Grand potential of free fermions on a two-dimensional net with coordination 4, 6 and 7 at T = 1/2

The infinite net has sites A, B, C and D in each cell (r₁,r₂). The bonds are A–B, A–C, A–C(−1,0), A–C(0,−1), A–C(−1,−1), A–D, A–D(0,−1), B–C, B–D, B–D(1,−1), C–D, C–D(1,0) and their translates, where a bare letter means cell 0. Spinless fermions hop with the one-particle matrix h, whose elements are −1 on every bond, with site energies −1 measured from the chemical potential. With Boltzmann's constant 1, bound W = −1/2 − T ln 2 − Ω, where Ω is the grand potential per site.

Bounds are rounded outwards (lower ones down, upper ones up), and the gaps between them come from the printed numbers.

Over h's eigenvalues ε, Ω = ⟨ε⟩/2 − T⟨ln 2cosh(ε/2T)⟩. So W is the mean of g(x) = (1/2) ln cosh(√x) over the spectrum of x = h². As a sum of T ln(1 + x/ν²) over Matsubara frequencies ν, g has derivatives of alternating sign. The absolute entries of h map the site weights (5, 3, 5, 4) to (36, 21, 36, 30), at most 15/2 times as much, so x ≤ 225/4.

Summing the squares in a row of hᵏ gives the diagonal of h²ᵏ.
At A and C, h²: 8×1² = 8; h⁴: 8² + 5² + 3×4² + 5×3² + 5×2² + 9×1² = 211; h⁶: 34² + 2×28² + 3×25² + 2×23² + 2×15² + 5×12² + 9² + 2×8² + 7² + 5×6² + 2×5² + 8×4² + 4×3² + 2² + 9×1² = 7492.
At B, h²: 5×1² = 5; h⁴: 5² + 3×4² + 5×2² + 8×1² = 101; h⁶: 2×23² + 22² + 19² + 14² + 4×12² + 2×8² + 2×7² + 2×6² + 2×5² + 2×4² + 8×3² + 2×2² + 14×1² = 3149.
At D, h²: 7×1² = 7; h⁴: 7² + 2×5² + 3×4² + 3×2² + 14×1² = 173; h⁶: 31² + 2×28² + 2×25² + 22² + 14² + 2×12² + 6×9² + 6×8² + 2×7² + 2×4² + 4×3² + 6×2² + 10×1² = 5817.

For k = 0, 1, …, the moments mₖ = ⟨xᵏ⟩ begin 1, 7, 174, 11975/2, 234230, 19636769/2, 858851481/2, 19326961801. The means of (225/4 − x)xᵏ begin 197/4, 879/4, 3800, 820535/8, 3357053, 982867101/8.

A Gauss, Radau or Lobatto rule replaces the spectrum by a few weighted nodes with the same moments up to order K, fixing none, one or both ends of x's range as nodes. The others are the roots of a polynomial that is orthogonal under the weight which vanishes at those ends. The rule integrates a Hermite interpolant of g, whose remainder has one sign, so rules with a node at 0 give lower bounds and the others upper bounds.
K = 1: Lobatto gives (197/225) g(0) + (28/225) g(225/4), so W ≥ 0.423.
   Gauss gives g(7), so W ≤ 0.979.
K = 2: Radau gives (125/174) g(0) + (49/174) g(174/7), so W ≥ 0.604.
   Radau gives 0.9510 g(879/197) + 0.04901 g(225/4) ≈ 0.682 + 0.167, so W ≤ 0.849.
K = 3: Lobatto gives 0.6496 g(0) + 0.3262 g(17.29) + 0.02416 g(225/4) ≈ 0 + 0.565 + 0.082, so W ≥ 0.647.
   Gauss, from the roots of 250x² − 9539x + 23273, gives 0.8669 g(2.620) + 0.1331 g(35.54) ≈ 0.418 + 0.351, so W ≤ 0.769.
K = 4: Radau, from the roots of 46546x² − 2391140x + 19623455, gives 0.5598 g(0) + 0.35969 g(10.253) + 0.08055 g(41.12) ≈ 0 + 0.4515 + 0.2303, so W ≥ 0.681.
   Radau, from the roots of x² − 30.364x + 58.325, gives 0.82569 g(2.0607) + 0.16125 g(28.303) + 0.01306 g(225/4) ≈ 0.3292 + 0.3730 + 0.0444, so W ≤ 0.747.

Gaps are relative to the last row's midpoint, W ≈ 0.716, and some odd K are skipped.
K | W ≥ | W ≤ | gap/W
5 | 0.693 | 0.730 | 5.2%
6 | 0.704 | 0.725 | 2.9%
7 | 0.709 | 0.722 | 1.8%
8 | 0.7133 | 0.7198 | 0.91%
10 | 0.7155 | 0.7179 | 0.34%
12 | 0.71614 | 0.71698 | 0.12%
14 | 0.71635 | 0.71666 | 0.043%
16 | 0.71644 | 0.71657 | 0.018%
18 | 0.716479 | 0.716523 | 0.0061%
20 | 0.716491 | 0.716508 | 0.0024%
These rules and 20 exact moments took 0.3 s. The high-temperature series begins 7/4 − 29/4 + 2395/36 − 398191/504 ≈ −729.0, with growing terms. Over a range of T, K = 8 gives:
T | W ≥ | W ≤
2 | 0.362579 | 0.362581
1 | 0.54877 | 0.54899
1/2 | 0.7133 | 0.7198
1/4 | 0.822 | 0.855
1/8 | 0.880 | 0.939

Now reverse the hopping's sign on the bonds A–B and A–D and their translates.
At A, h²: 8×1² = 8; h⁴: 8² + 4² + 2×3² + 5×2² + 13×1² = 131; h⁶: 22² + 3×21² + 15² + 11² + 2×10² + 8² + 2×6² + 8×4² + 4×3² + 8×2² + 15×1² = 2700.
At B, h²: 5×1² = 5; h⁴: 5² + 4² + 5×2² + 8×1² = 69; h⁶: 16² + 2×15² + 12² + 11² + 8² + 6² + 3×5² + 5×4² + 3×3² + 2×2² + 20×1² = 1281.
At C, h²: 8×1² = 8; h⁴: 8² + 5×3² + 5×2² + 10×1² = 139; h⁶: 22² + 2×21² + 20² + 3×15² + 10² + 2×9² + 8² + 2×6² + 5² + 9×4² + 4×3² + 8×2² + 12×1² = 3088.
At D, h²: 7×1² = 7; h⁴: 7² + 2×4² + 3² + 3×2² + 15×1² = 117; h⁶: 23² + 21² + 20² + 16² + 15² + 12² + 10² + 8² + 6² + 2×5² + 2×4² + 7×3² + 8×2² + 13×1² = 2385.
The moments become 1, 7, 114, 4727/2, 54422, 2661569/2, …, first differing at m₂. With the same K for both models, it takes K = 4 to prove that this lowers Ω, by W ≥ 0.778 against the old bound, W ≤ 0.747.